Lehmann's and Ritz's bounds from two functions for a hindered plane rotor

(a) A plane rotor has H = −d²/dθ² + V with V = −(1/5) cos θ, on 2π-periodic functions and in units of its rotational constant. E₀ < E₁ < … are its levels among states even in θ. Enclose E₀ and E₁ with 2 × 2 matrices.
(b) As in (a), with V = −(1/2) cos θ.

Bounds, including those on roots, are rounded outwards (lower ones down, upper ones up). Percentage gaps come from the rounded numbers as printed.

(a) With c = cos θ ∈ [−1, 1], V = −c/5.

Without V, level n is n². Since
  V + 1/5 = 1/5 − c/5 = (1/5)(1 − c) ≥ 0
min–max gives E₂ ≥ 4 − 1/5 = 19/5.

Put K = H − 19/5, and take χ₁ = 1 and χ₂ = c. Then Kχ₁ = −c/5 − 19/5 and Kχ₂ = −c²/5 − 14c/5. Averaging over the normalized measure, ⟨cⁿ⁺²⟩/⟨cⁿ⟩ = (n + 1)/(n + 2) and odd moments vanish, so ⟨c²⟩ = 1/2 and ⟨c⁴⟩ = 3/8. Then
  A₁₁ = (χ₁, Kχ₁) = ⟨−c/5 − 19/5⟩ = −19/5
  A₁₂ = (χ₁, Kχ₂) = ⟨−c²/5 − 14c/5⟩ = −1/10
  A₂₂ = (χ₂, Kχ₂) = ⟨−c³/5 − 14c²/5⟩ = −7/5
  B₁₁ = (Kχ₁, Kχ₁) = ⟨c²/25 + 38c/25 + 361/25⟩ = 1/50 + 361/25 = 723/50
  B₁₂ = (Kχ₁, Kχ₂) = ⟨c³/25 + 33c²/25 + 266c/25⟩ = 33/50
  B₂₂ = (Kχ₂, Kχ₂) = ⟨c⁴/25 + 28c³/25 + 196c²/25⟩ = 3/200 + 98/25 = 787/200
and the overlaps are S = [[1, 0], [0, 1/2]]. A is negative definite, with determinant 531/100.

Write E = 19/5 − s. Ritz's det(A + sS) = 0 is 50s² − 330s + 531 = 0, with roots of at least 3.819615 and 2.780384. Lehmann's det(B + sA) = 0 is 10620s² − 70130s + 112929 = 0, with roots of at most 3.819665 and 2.783914. The latter is Ritz's method for 1/K on the vectors Kχ, and gives lower bounds on E₀ and E₁, since K has no third negative level.

So −0.019665 ≤ E₀ ≤ −0.019615 and 1.016086 ≤ E₁ ≤ 1.019616, gaps of 0.0048% and 0.34% of the numerical spacing. The uncertified numerical values are −0.0196623 and 1.0163257.

(b) With c = cos θ ∈ [−1, 1], V = −c/2.

Without V, level n is n². Since
  V + 1/2 = 1/2 − c/2 = (1/2)(1 − c) ≥ 0
min–max gives E₂ ≥ 4 − 1/2 = 7/2.

Put K = H − 7/2, and take χ₁ = 1 and χ₂ = c. Then Kχ₁ = −c/2 − 7/2 and Kχ₂ = −c²/2 − 5c/2. Averaging over the normalized measure, ⟨cⁿ⁺²⟩/⟨cⁿ⟩ = (n + 1)/(n + 2) and odd moments vanish, so ⟨c²⟩ = 1/2 and ⟨c⁴⟩ = 3/8. Then
  A₁₁ = (χ₁, Kχ₁) = ⟨−c/2 − 7/2⟩ = −7/2
  A₁₂ = (χ₁, Kχ₂) = ⟨−c²/2 − 5c/2⟩ = −1/4
  A₂₂ = (χ₂, Kχ₂) = ⟨−c³/2 − 5c²/2⟩ = −5/4
  B₁₁ = (Kχ₁, Kχ₁) = ⟨c²/4 + 7c/2 + 49/4⟩ = 1/8 + 49/4 = 99/8
  B₁₂ = (Kχ₁, Kχ₂) = ⟨c³/4 + 3c² + 35c/4⟩ = 3/2
  B₂₂ = (Kχ₂, Kχ₂) = ⟨c⁴/4 + 5c³/2 + 25c²/4⟩ = 3/32 + 25/8 = 103/32
and the overlaps are S = [[1, 0], [0, 1/2]]. A is negative definite, with determinant 69/16.

Write E = 7/2 − s. Ritz's det(A + sS) = 0 is 8s² − 48s + 69 = 0, with roots of at least 3.61237 and 2.38762. Lehmann's det(B + sA) = 0 is 1104s² − 6652s + 9621 = 0, with roots of at most 3.614 and 2.41138.

So −0.11400 ≤ E₀ ≤ −0.11237 and 1.08862 ≤ E₁ ≤ 1.11238, gaps of 0.14% and 2.0% of the numerical spacing. The uncertified numerical values are −0.113785 and 1.092825.